Relaxation rate of a kinetically constrained spin chain

In equilibrium the sites of an infinite chain independently hold 0 or 1, with probabilities 1/3 and 2/3. Site i is redrawn at rate 1 in the surroundings 0·00, 0·01, 0·11, 1·01, 1·10, 1·11 (the dot is site i), and is frozen otherwise. Bound the generator's gap Δ.

All bounds are rounded outwards (lower ones down, upper ones up). The percentage width comes from the printed bounds, as does the percentage after “at least”, which is rounded down.

Minus the generator is H = Σhᵢ, where hᵢ = g(1 − average over site i), and the rate g depends on the context, which is written with a dot for that site. A site with 11 on its right is always mobile, so that string can spread to free any site, and only constants are invariant.

On 2 free sites (in parentheses) between fixed ones, the nonzero blocks of H are
0(00,01,10)00: [[4,−2,−2], [−1,1,0], [−1,0,1]]/3, eigenvalues 0, 1/3, 5/3
0(00,01,10,11)01: [[4,−2,−2,0], [−1,1,0,0], [−1,0,3,−2], [0,0,−1,1]]/3, characteristic polynomial x(x − 1)(3x² − 6x + 1), eigenvalues 0, (3 − √6)/3, 1, (3 + √6)/3
0(00,01,10,11)10 (and 2 more with this spectrum): [[2,0,−2,0], [0,2,0,−2], [−1,0,3,−2], [0,−1,−1,2]]/3, characteristic polynomial x(x − 1)(3x² − 6x + 2), eigenvalues 0, (3 − √3)/3, 1, (3 + √3)/3
0(00,01,10,11)11 (and 1 more with this spectrum): [[4,−2,−2,0], [−1,3,0,−2], [−1,0,3,−2], [0,−1,−1,2]]/3, eigenvalues 0, 1 (×2), 2
1(00,01,11)00: [[2,−2,0], [−1,3,−2], [0,−1,1]]/3, characteristic polynomial x(9x² − 18x + 7), eigenvalues 0, (3 − √2)/3, (3 + √2)/3

On 3 free sites, the slowest blocks of H are
0(000,001,010,011,100,101,111)00: [[6,−2,−2,0,−2,0,0], [−1,3,0,0,0,−2,0], [−1,0,1,0,0,0,0], [0,0,0,2,0,0,−2], [−1,0,0,0,3,−2,0], [0,−1,0,0,−1,4,−2], [0,0,0,−1,0,−1,2]]/3, characteristic polynomial x(x − 1)(243x⁵ − 1458x⁴ + 3051x³ − 2664x² + 912x − 92), eigenvalues 0, 0.171, 0.464, 1, 1.06, …
1(000,001,010,011,100,101,110,111)00: [[4,−2,−2,0,0,0,0,0], [−1,3,0,0,0,−2,0,0], [−1,0,3,0,0,0,−2,0], [0,0,0,2,0,0,0,−2], [0,0,0,0,2,−2,0,0], [0,−1,0,0,−1,4,0,−2], [0,0,−1,0,0,0,1,0], [0,0,0,−1,0,−1,0,2]]/3, characteristic polynomial x(x − 1)(81x⁶ − 486x⁵ + 1089x⁴ − 1128x³ + 542x² − 104x + 4), eigenvalues 0, 0.0504, 0.384, 0.622, 1, …

A short certificate, checked exactly, is M = 0.36{h₁,h₂} + 0.41{h₂,h₃} + 0.23{h₃,h₄} + 0.53{h₁,h₃} + 0.47{h₂,h₄} + {h₁,h₄} + ΣᵢΣ_P aᵢ(P) Pᵢ ≥ 0, where h = ΣP, with one projector P for each context:
context | a₁, a₂, a₃, a₄ | 1 − Σa
0·00 | 0, 0, 0.4, 0.4 | 0.2
0·01 | 0.2, 0.35, 0.15, 0.1 | 0.2
0·11 | 0.7, −0.05, 0.1, 0.05 | 0.2
1·01 | 0.2, 0.43, 0.15, 0.02 | 0.2
1·10 | −0.1, 0.35, 0.4, 0.15 | 0.2
1·11 | 0.45, 0.24, 0.1, 0.01 | 0.2
The anticommutators have total weight 1 at each distance up to 3, as in H², and farther terms commute and have products ≥ 0. So the translates of M add up to at most H² − 0.2H, and Δ ≥ 0.2.

Upper bounds. A test function Σₓe^(ikx)uₓ gives Δ ≤ f/S, its Dirichlet form over its variance, per site. Below, [w] is 1 where the string w occurs and 0 elsewhere. For u = [0] at k = 0, f sums probability × rate × |change|² over one direction of each move that contributes: 0(1→0)0 2/27 × 1/3 × 1; 0(1→0)11 8/81 × 1/3 × 1; 1(1→0)01 8/81 × 1/3 × 1; 1(1→0)1 8/27 × 1/3 × 1. S is the Fourier sum of the covariances at all distances, and both come from unrounded values. The best few distinct bounds from each length of string, with k the best multiple of π/2 or π/3 for each u:
u | mean | covariance at distance 0, 1, … | k | S | f | Δ ≤
[0] | 1/3 | 2/9 | 0 | 2/9 | 46/243 | 23/27
[01] | 2/9 | 14/81, −4/81 | π | 22/81 | 62/243 | 31/33
[11] | 4/9 | 20/81, 8/81 | 0 | 4/9 | 112/243 | 28/27
[100] | 2/27 | 50/729, −4/729, −4/729 | π | 50/729 | 50/729 | 1
[101] | 4/27 | 92/729, −16/729, 8/729 | π | 140/729 | 152/729 | 38/35
[1100] | 4/81 | 308/6561, −16/6561, −16/6561, −16/6561 | π | 340/6561 | 128/2187 | 96/85
[11000] | 4/243 | 956/59049, −16/59049, −16/59049, −16/59049, … | π/3 | 1004/59049 | 152/6561 | 342/251
[110001] | 8/729 | 0.0109, −64/531441, −64/531441, −64/531441, … | π/3 | 0.011275 | 344/19683 | 1.56
Optimizing u on 2, 3, 7, 9 sites (2, 4, 64, 256 parameters, 0.4 s) gives Δ ≤ 0.842, 0.698, 0.6226, 0.6220 at k = 0, π, π, π.

Lower bounds. Let εₘ be the least nonzero level of m consecutive terms with the worst fixed boundary. Terms more than 2 apart commute, so their products are ≥ 0, and ‖h‖ ≤ 1. Squaring the block and adding its translates, as Knabe did, then gives Δ ≥ (mεₘ − 2²)/(m − 2), which no length below makes positive. More flexibly, a semidefinite program makes Σᵢⱼhᵢhⱼ/(m − |i − j|) − γΣhᵢ/m + Y⊗1 − 1⊗Y ≥ 0 on the block, where Y acts on the excited states of m − 1 terms, within each class of strings that they connect. Over all translates Y cancels and only distant products are missing, so H² ≥ γH and Δ ≥ γ.
m | largest matrix | εₘ ≥ | that boundary | unknowns in Y | γ | seconds
3 | 8 | 0.0503 | 1…00 | 42 | 0.0309 | 0.05
4 | 16 | 0.0513 | 1…00 | 217 | 0.538 | 0.07
5 | 32 | 0.0517 | 1…00 | 960 | 0.6143 | 0.4
6 | 64 | 0.0517 | 1…00 | 3968 | 0.6205 | 9
7 | 128 | 0.0517 | 1…00 | – | not run | 0.04
8 | 256 | 0.0517 | 1…00 | – | not run | 0.2

What mattered at m = 5. Each version of that inequality is limited by a worst block state (uncertified), whose products at distance 0, 1, … add up to about the best γ, in units of its energy. With Y = 0 it has <1, 7, 33, 35, 25% of its energy on successive terms, whereas Y forces equal shares.
version | % of its energy in the leading contexts | products by distance | γ
Y = 0 | 0·00: 60, 1·01: 19, 1·10: 16, 0·01: 3, the rest: 2 | 1.000, −0.968, −0.288, 0.024, 0.002 | none
no products beyond distance 2 | 1·01: 39, 0·01: 21, 1·10: 18, 0·00: 13, the rest: 9 | 1.000, −0.268, −0.329 | 0.403
full | 1·01: 29, 0·01: 17, 1·10: 15, 1·11: 14, the rest: 25 | 1.000, −0.170, −0.286, 0.059, 0.011 | 0.6143

So 0.6205 ≤ Δ ≤ 0.6220, a width of 0.24% of the upper bound. The level ε₈ ≤ 0.0518, with ≈0, ≈0, ≈0, <1, 7, 30, 38, 25% of its energy on successive terms, lies at least 91% below Δ: the ends put it inside the bulk gap.